Counting the bound states of a Morse-like well

(a) A particle on the line has H = −d²/dx² + V with V = e^(−3x) + (1/2)e^(−2x) − 6e^(−x) (ħ²/2m = 1). How many levels E₀ < E₁ < … lie below the continuum? Also enclose the highest of them.
(b) As in (a), with V = e^(−3x) + e^(−2x) − 6e^(−x).
(c) As in (a), with V = e^(−3x) + 4e^(−2x) − 6e^(−x).

Bounds are rounded outwards (lower ones down, upper ones up). Gaps and percentages come from the rounded numbers as printed.

(a) Put y = e^(−x) > 0, so that y′ = −y and V = y³ + y²/2 − 6y. The continuum starts at 0, which is also the min–max value of any level that doesn't exist.

The Morse potential V₀ = 4y² − 10y has levels eₙ = −(2 − n)² for n < 2, and a continuum from 0. Since
  V − V₀ = y³ − 7y²/2 + 4y = y(y − 2)² + y²/2 ≥ 0
min–max gives E₂ ≥ 0. So there are at most two levels.

Take φ = y^(2/3) e^(−2y) and the orthogonal χ = (y − 1/3)φ. Matrix elements are taken as (g, Hh) = ∫(g′h′ + Vgh). Averaging over the normalized φ², ⟨yⁿ⁺¹⟩/⟨yⁿ⟩ = (3n + 4)/12, so ⟨y⟩ = 1/3, ⟨y²⟩ = 7/36, ⟨y³⟩ = 35/216, ⟨y⁴⟩ = 455/2592 and ⟨y⁵⟩ = 455/1944. Then
  (φ, Hφ) = ⟨y³ + 9y²/2 − 26y/3 + 4/9⟩ = 35/216 + 7/8 − 26/9 + 4/9 = −38/27
  (φ, Hχ) = ⟨y⁴ + 25y³/6 − 73y²/6 + 4y − 4/27⟩ = 455/2592 + 875/1296 − 511/216 + 4/3 − 4/27 = −95/288
  (χ, Hχ) = ⟨y⁵ + 23y⁴/6 − 140y³/9 + 187y²/18 − 46y/27 + 4/81⟩ = 455/1944 + 10465/15552 − 1225/486 + 1309/648 − 46/81 + 4/81 = −581/5184
  ‖χ‖² = ⟨y² − 2y/3 + 1/9⟩ = 7/36 − 2/9 + 1/9 = 1/12
The Ritz values solve (E + 38/27)(E + 581/432) = 9025/6912, so E₀ ≤ −1189/864 − √((1/32)² + 9025/6912) < −2.519 and E₁ ≤ −1189/864 + √((1/32)² + 9025/6912) < −0.233. That is below 0, so the count is exactly two.

The Morse potential V₀ = 81y²/25 − 198y/25 has levels eₙ = −(17/10 − n)² for n < 17/10, and a continuum from 0. Since
  V − V₀ = y³ − 137y²/50 + 48y/25 = y(y − 137/100)² + 431y/10000 ≥ 0
min–max gives E₁ ≥ −49/100.

So −0.490 ≤ E₁ ≤ −0.233, a gap of 104% of its binding energy. Numerically (uncertified) E₁ ≈ −0.2471. On the same scale the lower bound misses it by 98%, and the upper by 5.7%.

(b) Put y = e^(−x) > 0, so that y′ = −y and V = y³ + y² − 6y.

The Morse potential V₀ = 4y² − 10y has levels eₙ = −(2 − n)² for n < 2, and a continuum from 0. Since
  V − V₀ = y³ − 3y² + 4y = y(y − 2)² + y² ≥ 0
min–max gives E₂ ≥ 0. So there are at most two levels.

Take φ = √y·e^(−2y) and the orthogonal χ = (y − 1/4)φ. Averaging over the normalized φ², ⟨yⁿ⁺¹⟩/⟨yⁿ⟩ = (n + 1)/4, so ⟨y⟩ = 1/4, ⟨y²⟩ = 1/8, ⟨y³⟩ = 3/32, ⟨y⁴⟩ = 3/32 and ⟨y⁵⟩ = 15/128. Then
  (φ, Hφ) = ⟨y³ + 5y² − 8y + 1/4⟩ = 3/32 + 5/8 − 2 + 1/4 = −33/32
  (φ, Hχ) = ⟨y⁴ + 19y³/4 − 45y²/4 + 11y/4 − 1/16⟩ = 3/32 + 57/128 − 45/32 + 11/16 − 1/16 = −31/128
  (χ, Hχ) = ⟨y⁵ + 9y⁴/2 − 231y³/16 + 121y²/16 − 7y/8 + 1/64⟩ = 15/128 + 27/64 − 693/512 + 121/128 − 7/32 + 1/64 = −37/512
  ‖χ‖² = ⟨y² − y/2 + 1/16⟩ = 1/8 − 1/8 + 1/16 = 1/16
The Ritz values solve (E + 33/32)(E + 37/32) = 961/1024, so E₀ ≤ −35/32 − √((1/16)² + 961/1024) = −35/32 − √965/32 < −2.064 and E₁ ≤ −35/32 + √((1/16)² + 961/1024) = √965/32 − 35/32 < −0.122. That is below 0, so the count is exactly two.

The Morse potential V₀ = 81y²/25 − 909y/125 has levels eₙ = −(38/25 − n)² for n < 38/25, and a continuum from 0. Since
  V − V₀ = y³ − 56y²/25 + 159y/125 = y(y − 28/25)² + 11y/625 ≥ 0
min–max gives E₁ ≥ −169/625.

So −0.271 ≤ E₁ ≤ −0.122, a gap of 111% of its binding energy. Numerically (uncertified) E₁ ≈ −0.1339. On the same scale the lower bound misses it by 102%, and the upper by 8.9%.

(c) Put y = e^(−x) > 0, so that y′ = −y and V = y³ + 4y² − 6y.

The Morse potential V₀ = 4y² − 6y has levels eₙ = −(1 − n)² for n < 1, and a continuum from 0. Since
  V − V₀ = y³ ≥ 0
min–max gives E₁ ≥ 0. So there is at most one level.

Take ψ = φ = y e^(−5y/2), so that ψ′/φ = 5y/2 − 1. Averaging over the normalized φ², ⟨yⁿ⁺¹⟩/⟨yⁿ⟩ = (n + 2)/5, so ⟨y⟩ = 2/5, ⟨y²⟩ = 6/25 and ⟨y³⟩ = 24/125. Then
  kinetic = ⟨25y²/4 − 5y + 1⟩ = 3/2 − 2 + 1 = 1/2
  potential = ⟨y³ + 4y² − 6y⟩ = 24/125 + 24/25 − 12/5 = −156/125
and E₀ ≤ 1/2 − 156/125 = −187/250 = −0.748. That is below 0, so the count is exactly one.

For real W(x), integrating ‖ψ′ + Wψ‖² by parts gives H = A†A + U, with A = d/dx + W and U = V + W′ − W². As A†A ≥ 0, E₀ ≥ inf U, and a number lies under U if the difference can be written with no negative term. With W = by + a, U = y³ + (4 − b²)y² − (2ab + b + 6)y − a², and inf U is largest near a = 0.894 and b = −2.28. For W = 89/100 − 57y/25,
  W′ = 57y/25 and W² = 3249y²/625 − 5073y/1250 + 7921/10000
  U = y³ − 749y²/625 + 423y/1250 − 7921/10000
  U + 13/16 = y³ − 749y²/625 + 423y/1250 + 51/2500 = (y − 5/8)²(y + 129/2500) + 491y/40000 + 39/160000 ≥ 0
so E₀ ≥ −13/16 > −0.813.

So −0.813 ≤ E₀ ≤ −0.748, a gap of 8.6% of its binding energy. Numerically (uncertified) E₀ ≈ −0.7527. On the same scale the lower bound misses it by 8.0%, and the upper by 0.62%.